The vertical singlet–triplet gap of 1,4-naphthoquinone, by partitioning

1,4-Naphthoquinone, C₁₀H₆O₂, has the SMILES O=C1C=CC(=O)c2ccccc12, whose order numbers its heavy atoms. It is held planar, with these (y, z) in Å and their images under y → −y: O1 (2.69, 1.27), C2 (1.46, 1.24), C3 (0.67, 2.49), C7 (−0.70, −0.05), C8 (−1.40, −1.26), C9 (−0.70, −2.47). Hydrogens lie on the outer bisectors, with C–H = 1.09 Å. Ĥ is the Coulomb Hamiltonian of 8 of its 12 valence π electrons (74 electrons in all are frozen) in 8 orbitals: π₃² π₄² π₅² π₆² of Hartree–Fock (RHF) in 6-31G, and the lowest 4 of the 6 virtual π combinations closest to the STO-3G space. Its rounded integrals define a finite-basis problem, not the continuum one. Energies are in mEh, with totals counted from E(RHF) = −531.686 Eh. The Fock levels are π₃ −511 (16% each on C10 and C9), π₄ −405 (36% each on C3 and C4), π₅ −367 (24% each on C10 and C9), π₆ −360 (31% each on C11 and C8), π₇ 65 (15% each on O1 and O6), π₈ 175 (25% each on C11 and C8), π₉ 204 and π₁₀ 277 (22% each on C2 and C5). Percentages are uncertified weights of orbitals on atoms and, below, of vectors in excitations i → a of the RHF determinant (only the largest are listed). The active orbitals are then relaxed to minimize the mean energy of the two states below (CASSCF), and keep their names.

Bound G = E(triplet) − E(singlet) between the lowest states of each spin in these orbitals (labels in C₂v), from growing sets of perturbatively selected configurations. Bounds are rounded outwards. Widths are taken from the printed bounds; other table entries, intermediate steps and diagnostics use unrounded values.

As an exception, the bounds on G come from the printed bounds on the two energies. The Ritz bound U is rounded up.

Each set starts from the heaviest configuration in its spin's lowest state, as found by an untimed diagonalization. The kept configurations give a Ritz bound U, with residual r. Replacing Ĥ's block among the others by anything smaller gives a lower bound, as a small Schur complement. Two choices are a flat floor q, and a scaled diagonal U + κ(D − U), with D each configuration's mean energy. The best q and κ are found from that whole block, and proved by Cholesky factorizations. For small r, the scaled bound is usually about U − e₂/κ, where e₂ = Σr²/(D − U) is the second-order correction.

The singlet (900 ¹A₁ states) starts from RHF's occupations. Its largest second-order terms are 8.64 (π₄² → π₇²), 6.13 (π₆² → π₈²) and 5.76 (π₅ π₆ → π₈ π₉). With a residual norm of 207.04 and q = 156, the flat bound is 78.70 − √(77.30² + 207.04²) ≈ −142.3.
kept | ms | U | ‖r‖ | q | flat bound | e₂ | κ | scaled bound | state that limits κ
1 | 230 | 1.5 | 207 | 156 | −142.3 | 59.4 | 0.33 | −117.6 | 22% π₅ → π₈
5 | 230 | −18.3 | 185 | 168 | −137.1 | 41.4 | 0.37 | −107.7 | 33% π₄ π₆ → π₇ π₈
20 | 220 | −48.0 | 126 | 186 | −113.6 | 15.6 | 0.40 | −87.5 | 34% π₄ π₆ → π₇ π₈
67 | 230 | −61.3 | 69.2 | 252 | −79.7 | 3.56 | 0.54 | −68.6 | 6.8% π₄ π₆² → π₇ π₈ π₉
176 | 250 | −64.5 | 37.3 | 283 | −69.4 | 0.913 | 0.58 | −66.3 | 6.6% π₃ π₄ π₅ → π₇ π₈ π₉
406 | 490 | −65.38 | 16.4 | 403 | −66.04 | 0.161 | 0.68 | −65.64 | 5.3% π₃² π₄ π₅ → π₇ π₈ π₉ π₁₀
With 176 kept, the scaled bound is 0.74 under the uncertified −65.563, and the flat one 3.8. Plain U − e₂ is no bound: with 1 kept it gives −57.9, above that −65.563.

The triplet (1192 ³B₂ states) starts from π₄ → π₇. Left outside is a state that is 53% π₆ → π₈, too low for a useful κ. With a residual norm of 228.59 and q = 104, the flat bound is 141.70 − √(37.70² + 228.59²) ≈ −90.0.
kept | ms | U | ‖r‖ | q | flat bound | e₂ | κ | scaled bound | state that limits κ
1 | 250 | 179.5 | 229 | 104 | −90.0 | – | – | – | 53% π₆ → π₈
6 | 570 | 115.5 | 183 | 192 | −34.5 | 46.2 | 0.26 | 4.2 | 57% π₅ → π₉
31 | 500 | 95.1 | 147 | 298 | 13.3 | 26.1 | 0.38 | 35.4 | 19% π₄ π₅ → π₇ π₈
81 | 490 | 75.3 | 91.1 | 312 | 35.7 | 8.12 | 0.44 | 54.8 | 13% π₅ π₆ → π₇²
225 | 550 | 68.7 | 55.7 | 394 | 56.1 | 2.62 | 0.50 | 62.5 | 8.0% π₅ π₆ → π₇²
536 | 1000 | 66.12 | 27.2 | 493 | 64.06 | 0.518 | 0.62 | 65.20 | 8.7% π₃ π₅² π₆ → π₇² π₈ π₁₀
With 225 kept, the scaled bound is 3.0 under the uncertified 65.526, and the flat one 9.4. Plain U − e₂ is no bound: with 6 kept it gives 69.3, above that 65.526. Ignoring the signs outside the kept 225, as Gershgorin's discs do, would cut κ from 0.50 to −0.51.

Factorizations show that no other symmetry of either spin in this space falls below its bound. Row by row, with the better lower bound, G lies in [−91.5, 297.1], [22.5, 223.2], [83.4, 182.6], [116.1, 143.9], [127.0, 135.0] and [130.58, 131.76]. The last is [3.553, 3.586] eV, with a width of 0.90% of the uncertified |G| = 131.1 mEh. In this space the singlet is lower, as row 2 is the first to show.